Ground-state bootstrap of a ring of double wells

On the whole of ℝ⁴, with ħ = 1, H = ½(p_x² + p_y² + p_z² + p_w²) + V and
  V = −0.5(x² + y² + z² + w²) + 0.5(x⁴ + y⁴ + z⁴ + w⁴) + 3x²w² + 0.5[(x² − y²)² + (y² − z²)² + (z² − w²)²].
Bound the ground energy E₀ on both sides.

Bounds, including derived ones, are rounded outwards (lower ones down, upper ones up). Widths, growth factors and percentages come from the printed numbers, and keep two significant digits.

Expanded, V = x⁴ − x²y² + 3x²w² + 1.5y⁴ − y²z² + 1.5z⁴ − z²w² + w⁴ − 0.5x² − 0.5y² − 0.5z² − 0.5w². The ground state is invariant under w → −w, z → −z, y → −y, x → −x and (x, y, z, w) → (w, z, y, x). The partial derivatives of V are
  V_x = 4x³ − 2xy² + 6xw² − x
  V_y = −2x²y + 6y³ − 2yz² − y
  V_z = −2y²z + 6z³ − 2zw² − z
  V_w = 6x²w − 2z²w + 4w³ − w
Stationarity, ⟨[H, O]⟩ = 0, gives
  O = xp_x: ⟨p_x²⟩ = 4⟨x⁴⟩ − 2⟨x²y²⟩ + 6⟨x²w²⟩ − ⟨x²⟩
  O = yp_y: ⟨p_y²⟩ = −2⟨x²y²⟩ + 6⟨y⁴⟩ − 2⟨y²z²⟩ − ⟨y²⟩
So E₀ = ⟨ε⟩, with ε = 3x⁴ − 3x²y² + 9x²w² + 4.5y⁴ − 3y²z² + 4.5z⁴ − 3z²w² + 3w⁴ − x² − y² − z² − w².

Every state has ⟨O†O⟩ ≥ 0, and the ground state also has ⟨O†[H, O]⟩ ≥ 0, as O cannot lower its energy. For O = ∂_x + W, with a polynomial W, these are ⟨P⟩ ≥ 0 and ⟨N⟩ ≥ 0, where
  P = xV_x + W² − W_x, N = ½V_xx − 2WV_x + 0.5|∇W|², and likewise in the other variables.

From below:
  O = ∂_x + 1.1x: P₁ = 4x⁴ − 2x²y² + 6x²w² + 0.21x² − 1.1
  O = ∂_y + 0.8y: P₂ = −2x²y² + 6y⁴ − 2y²z² − 0.36y² − 0.8
  O = ∂_z + 0.8z: P₃ = −2y²z² + 6z⁴ − 2z²w² − 0.36z² − 0.8
  O = ∂_w + 1.1w: P₄ = 6x²w² − 2z²w² + 4w⁴ + 0.21w² − 1.1
  ε − 0.5P₁ − 0.5P₂ − 0.5P₃ − 0.5P₄ = x⁴ − x²y² + 3x²w² + 1.5y⁴ − y²z² + 1.5z⁴ − z²w² + w⁴ − 1.105x² − 0.82y² − 0.82z² − 1.105w² + 1.9
This equals 0.8 + 1.3x²w² + vᵀGv, where the positive pivots of G's Gaussian elimination show that it is a sum of squares:
  v = (w², z², y², x², 1), G = [1, −0.5, 0, 0.85, −0.5525; −0.5, 1.5, −0.5, 0, −0.41; 0, −0.5, 1.5, −0.5, −0.41; 0.85, 0, −0.5, 1, −0.5525; −0.5525, −0.41, −0.41, −0.5525, 1.1], pivots ≈ 1.0, 1.3, 1.3, 0.049, 0.047
Hence E₀ ≥ 0.8.

From above:
  O = ∂_x + 3.1x: N₅ = −24.8x⁴ + 12.4x²y² − 37.2x²w² + 12.2x² − y² + 3w² + 4.305
  O = ∂_y + 3.8y: N₆ = 15.2x²y² − 45.6y⁴ + 15.2y²z² − x² + 16.6y² − z² + 6.72
  O = ∂_z + 3.8z: N₇ = 15.2y²z² − 45.6z⁴ + 15.2z²w² − y² + 16.6z² − w² + 6.72
  O = ∂_w + 3.1w: N₈ = −37.2x²w² + 12.4z²w² − 24.8w⁴ + 3x² − z² + 12.2w² + 4.305
  −ε − 0.15N₅ − 0.12N₆ − 0.12N₇ − 0.15N₈ = 0.72x⁴ − 0.684x²y² + 2.16x²w² + 0.972y⁴ − 0.648y²z² + 0.972z⁴ − 0.684z²w² + 0.72w⁴ − 1.16x² − 0.722y² − 0.722z² − 1.16w² − 2.9043
This equals −4.4 + 0.92x²w² + vᵀGv:
  v = (w², z², y², x², 1), G = [0.72, −0.342, 0, 0.62, −0.58; −0.342, 0.972, −0.324, 0, −0.361; 0, −0.324, 0.972, −0.342, −0.361; 0.62, 0, −0.342, 0.72, −0.58; −0.58, −0.361, −0.361, −0.58, 1.4957], pivots ≈ 0.72, 0.81, 0.84, 0.019, 0.069
Hence E₀ ≤ 4.4.

Give weight 1 to x, y, z and w and weight 2 to each momentum. Both conditions, for all O up to a total weight, and stationarity, for products of two such O, form a semidefinite program in the moments. Its least and greatest ⟨H⟩ bound E₀, and its duals are checked exactly. The width between the bounds is relative to the zero-point energy, E₀ − min V ≈ 2.57.

constraints | free moments | lower | upper | width | seconds
⟨V⟩ with position moments only | 8 | −0.2981 | none | — | 0.04
weight 2, without ⟨O†[H, O]⟩ ≥ 0 | 8 | 0.85 | none | — | 0.08
weight 2 (19 operators) | 8 | 0.85 | 4.30 | 1.3 | 0.1
weight 3 (55 operators) | 22 | 2.251 | 2.55 | 0.12 | 0.3
weight 4 (140 operators) | 51 | 2.27629 | 2.287 | 0.0042 | 1
weight 5 (316 operators) | 109 | 2.276736 | 2.276836 | 3.9×10⁻⁵ | 5
weight 6 (660 operators) | 216 | 2.27674933 | 2.27675016 | 3.2×10⁻⁷ | 75

Trial states give E₀ ≤ 2.305 (Hartree product) and E₀ ≤ 2.27674979 (15 oscillator states a variable). The bootstrap's upper bound passes the first at weight 4.

With constraints left out at weight 4, each bound's distance from the opposite end of the best interval, [2.27674933, 2.27674979], grows by the factor in brackets:

restriction | lower | upper
no O above weight 2 mixes variables | 2.04 (×510) | 2.84 (×55)
⟨O†[H, O]⟩ ≥ 0 only to weight 3, stationarity kept | 2.251 (×56) | 2.55 (×27)
⟨O†O⟩ only to weight 3 | 2.253 (×52) | 2.42 (×14)
no O of weight 4 acts on x or w | 2.265 (×26) | 2.43 (×15)
no O of weight 4 acts on y or z | 2.259 (×39) | 2.48 (×20)

The same constraints bound other means. The further columns are uncertified.

mean of | certified at weight 4 | a loose optimum at weight 2, without ⟨O†[H, O]⟩ ≥ 0 | Hartree product state
x² | [0.2917, 0.2941] | 0.46 | 0.28
y² | [0.3170, 0.3223] | 0.64 | 0.32
x²y² | [0.0985, 0.1021] | 0.35 | 0.090
y²w² | [0.0918, 0.0952] | 0.24 | 0.090
x⁴ | [0.2328, 0.2358] | 0.42 | 0.22
p_x² | [0.8873, 0.8900] | 0.54 | 0.90

O = y + 0.05x²y − 0.12y³ + 0.05yz² has zero mean, ⟨O[H, O]⟩ ≤ 0.4315 and ⟨O²⟩ ≥ 0.278, so E₁ − E₀ ≤ 1.553 (diagonalization gives 1.521). A Gaussian with variances 0.27, 0.29, 0.29 and 0.27 gives E₀ ≤ 2.401, above the best upper bound by 4.8% of the zero-point energy. The harmonic approximation min V + ½Σω, with min V ≈ −0.298 and ω ≈ 1.07, 1.41, 1.92, 2.60, gives 3.202, which is provably too high.